Weighted cluster bounds for the Hubbard model on the two-leg ladder at n = 5/6

Spin-½ electrons move on an infinite one-dimensional lattice with sites A and B in each cell. Each cell's bonds, with the far end's cell offset in brackets, are of two types:
  α (legs): A–A(1), B–B(1)
  β (rungs): A–B
Each site has three bonds.

  H = −Σ_bonds t T_ij + Σ_sites U d_i,

with T_ij = Σ_σ (c†_iσ c_jσ + h.c.), n_i = n_i↑ + n_i↓ and d_i = n_i↑ n_i↓. Here t = 1 and U = 4. There are n = 5/6 electrons per site, or 5/3 per cell, and e is the ground-state energy per site. How well do clusters of 2 to 8 sites, and stars, bound e from below?

Bounds are rounded outwards (lower ones down, upper ones up), and levels are rounded down unless marked “about”; a tiny safety margin can shift even round values. Unless stated otherwise, gaps and percentages come from the printed numbers.

Single bonds. Sharing each site's terms equally among its bonds writes H − μ Σ n_i, with μ = −1.3, as a sum of two-site operators h.
  α, 2 per cell: h = −T_12 + (4/3)(d_1 + d_2) + (13/30)(n_1 + n_2). Its covalent and even ionic singlets form [[13/15, −2], [−2, 2.2]]. With N = 0 to 4 electrons the lowest levels are 0, −17/30, 23/15 − (2/3)√10 ≥ −0.5749, 49/30 and 4.4.
  β, 1 per cell: the same h as α.
A cell has ⟨Σ n_i⟩ = 5/3, so e ≥ [2 × (−0.5749) − 0.5749 − 1.3 × 5/3]/2 ≥ −1.9457.

Stars. Give each site its own terms, with μ = 1, and half of each of its bonds. Its neighbours then enter through a single orbital 2, with hopping ½√(Σt²).
  Σt² = 3 × 1², so h = −√0.75 T_12 + 4 d_1 − n_1, with lowest levels 0, −1.5, −2.0862, 0.5 − √3 ≥ −1.2321 and 2 for N = 0 to 4.
So e ≥ [2 × (−2.0862) + 1 × 5/3]/2 ≥ −1.2529.

Upper bounds come from trial states. Uncorrelated sites, filled at random so as to minimize just the on-site terms, have energy 0. A Hartree–Fock state in a tripled cell (local spins up to 0.27, hardly any net spin) gives e ≤ −0.7492. Matrix-product states of bond dimension 16, 40 and 100 give e ≤ −0.8508, −0.8861 and −0.8997. A gap is the distance from a lower bound to −0.8997, relative to the energy 0.8997 gained over the uncorrelated sites.

Anderson's clusters. Averaging a ground state over the lattice's symmetries keeps its energy and gives equivalent terms equal means. All sites are equivalent. So if a cluster operator h has the same total coefficient, for each type of term, as one cell of H − μ Σ n_i, then 2e − (5/3)μ = ⟨h⟩, which is at least the lowest level λ of h over all sectors of particle number and Sᶻ. Each bound has its own best μ, and a cluster's means refer to a mixture of the lowest states of h with the right density. The table gives the lower bound on e when each total is shared equally, and when the shares are optimized. Sites are named by position, so B1 is site B of cell 1.
row | sites | shape | bonds | largest sector | equal weights | optimized | gap | seconds
(a) | A0 B0 A1 | path | 1α 1β | 9 | −1.6961 | −1.6156 | 80% | <0.1
(b) | A0 B0 A1 B1 | 4-ring | 2α 2β | 36 | −1.3230 | −1.3230 | 47% | <0.1
(c) | A0 A1 B1 A2 | star | 2α 1β | 36 | −1.3008 | −1.2277 | 36% | 0.1
(d) | A0 B0 A1 B1 A2 | 4-ring, one dangling site | 3α 2β | 100 | −1.2042 | −1.1190 | 24% | 0.3
(e) | A0 B0 A1 B1 A2 B2 | two 4-rings | 4α 3β | 400 | −1.0974 | −1.0588 | 18% | 0.4
(f) | A0 B0 A1 B1 A2 B2 A3 | two 4-rings, one dangling site | 5α 3β | 1225 | −1.1043 | −1.0257 | 14% | 2
(g) | A0 B0 A1 B1 A2 B2 A3 B3 | three 4-rings | 6α 4β | 4900 | −1.0422 | −0.9930 | 10% | 3
With equal weights (f) loses to some smaller cluster. Optimized, (f) with 7 sites beats every equal-weight row. At equal size, optimized (c) beats (b) despite having fewer bonds.

Number the sites as listed, from 1. Row (a) has bonds α 13, β 12. Its optimized weights, at μ = 0.48, round to
  h = −2 T_13 − T_12 + 4.57 d_1 + 0.8 d_2 + 2.63 d_3 − 0.42 n_1 − 0.4 n_2 − 0.14 n_3.
With 0, 1, 2, … electrons the lowest levels are about 0.00, −2.55, −4.032, −4.030, −3.46, 0.46, 6.08. The proved minimum gives e ≥ [−4.0322 + 0.48 × 5/3]/2 = −1.6161. A separate certificate, not shown, has less rounded coefficients, and its own minimum over all particle numbers gives −1.6156.

Row (d) has bonds α 13 24 35, β 12 34. Its optimized weights, at μ = 0.82, round to
  h = −0.9 T_13 − 0.3 T_24 − 0.8 T_35 − 0.35 T_12 − 0.65 T_34 + 1.61 d_1 + 0.74 d_2 + 3.98 d_3 + 0.6 d_4 + 1.07 d_5 − 0.52 n_1 − 0.09 n_2 − 0.82 n_3 − 0.11 n_4 − 0.1 n_5.
The levels are about 0.00, −1.99, −3.27, −3.55, −3.605, −3.604, −3.12, −2.33, −1.33, 0.90, 4.72. The proved minimum gives e ≥ [−3.6051 + 0.82 × 5/3]/2 ≥ −1.1193. A separate certificate with less rounded coefficients gives −1.1190.

Row (e) has bonds α 13 24 35 46, β 12 34 56. Its optimized weights, at μ = 0.51, round to
  h = −2(T_13 + T_24 + T_35 + T_46)/4 − 0.47(T_12 + T_56)/2 − 0.53 T_34 + 3.41(d_1 + d_2 + d_5 + d_6)/4 + 4.59(d_3 + d_4)/2 − 0.38(n_1 + n_2 + n_5 + n_6)/4 − 0.64(n_3 + n_4)/2.
The levels are about 0.00, −1.34, −2.39, −2.68, −2.922, −2.968, −2.90, −2.23, −1.38, −0.35, 0.88, 3.18, 5.96. The proved minimum gives e ≥ [−2.9676 + 0.51 × 5/3]/2 = −1.0588.

Row (g) has bonds α 13 24 35 46 57 68, β 12 34 56 78. In its certificate, at μ = 0.99, h is the sum over rows of the coefficient times the average of the operators.
operators | equal share | mean at equal shares (uncertified) | optimized coefficient, rounded
T_ij on α bonds, total −2:
  T_13, T_24, T_57, T_68 | 2/3 | 1.06 | −1.08
  T_35, T_46 | 1/3 | 1.12 | −0.92
T_ij on β bonds, total −1:
  T_12, T_78 | 1/2 | 0.85 | −0.21
  T_34, T_56 | 1/2 | 0.36 | −0.79
d_i, total 8:
  d_1, d_2, d_7, d_8 | 1/2 | 0.07 | 1.84
  d_3, d_4, d_5, d_6 | 1/2 | 0.10 | 6.16
n_i, total −1.98:
  n_1, n_2, n_7, n_8 | 1/2 | 0.81 | −0.58
  n_3, n_4, n_5, n_6 | 1/2 | 0.86 | −1.4
The levels are about 0.00, −1.28, −2.35, −2.78, −3.17, −3.43, −3.635, −3.637, −3.637, −3.37, −3.09, −2.54, −2.00, −0.98, 0.09, 1.95, 4.04. The proved minimum gives e ≥ [−3.6367 + 0.99 × 5/3]/2 ≥ −0.9934. A separate certificate with less rounded coefficients gives −0.9930. Equal weights let ⟨T_12⟩ exceed ⟨T_34⟩ by 0.49, and the optimum brings both to about 0.57.

Reweighting (g) gains 0.0492, or 35% of its gap at equal weights. By the unrounded bounds of separate runs, reweighting only T_ij gives 42% of that gain, only d_i gives 11% and only n_i gives 4%. Reweighting all but T_ij gives 11%, all but d_i gives 45% and all but n_i gives 83%.

The gap 0.0933 of (g) splits among the terms of H by the difference of their uncertified means:
term | coefficient per site | mean in the bound | in the best trial state | part of the gap
T_ij on α bonds | −1 | 1.036 | 0.897 | 0.139
T_ij on β bonds | −0.5 | 0.574 | 0.625 | −0.026
d_i | 4 | 0.082 | 0.077 | −0.020

Result: −0.9930 ≤ e ≤ −0.8997, a gap of 10%. The lower bound comes from the separate certificate for row (g). The best mean-field energy found, −0.7492, is too high by 0.1505 to 0.2438.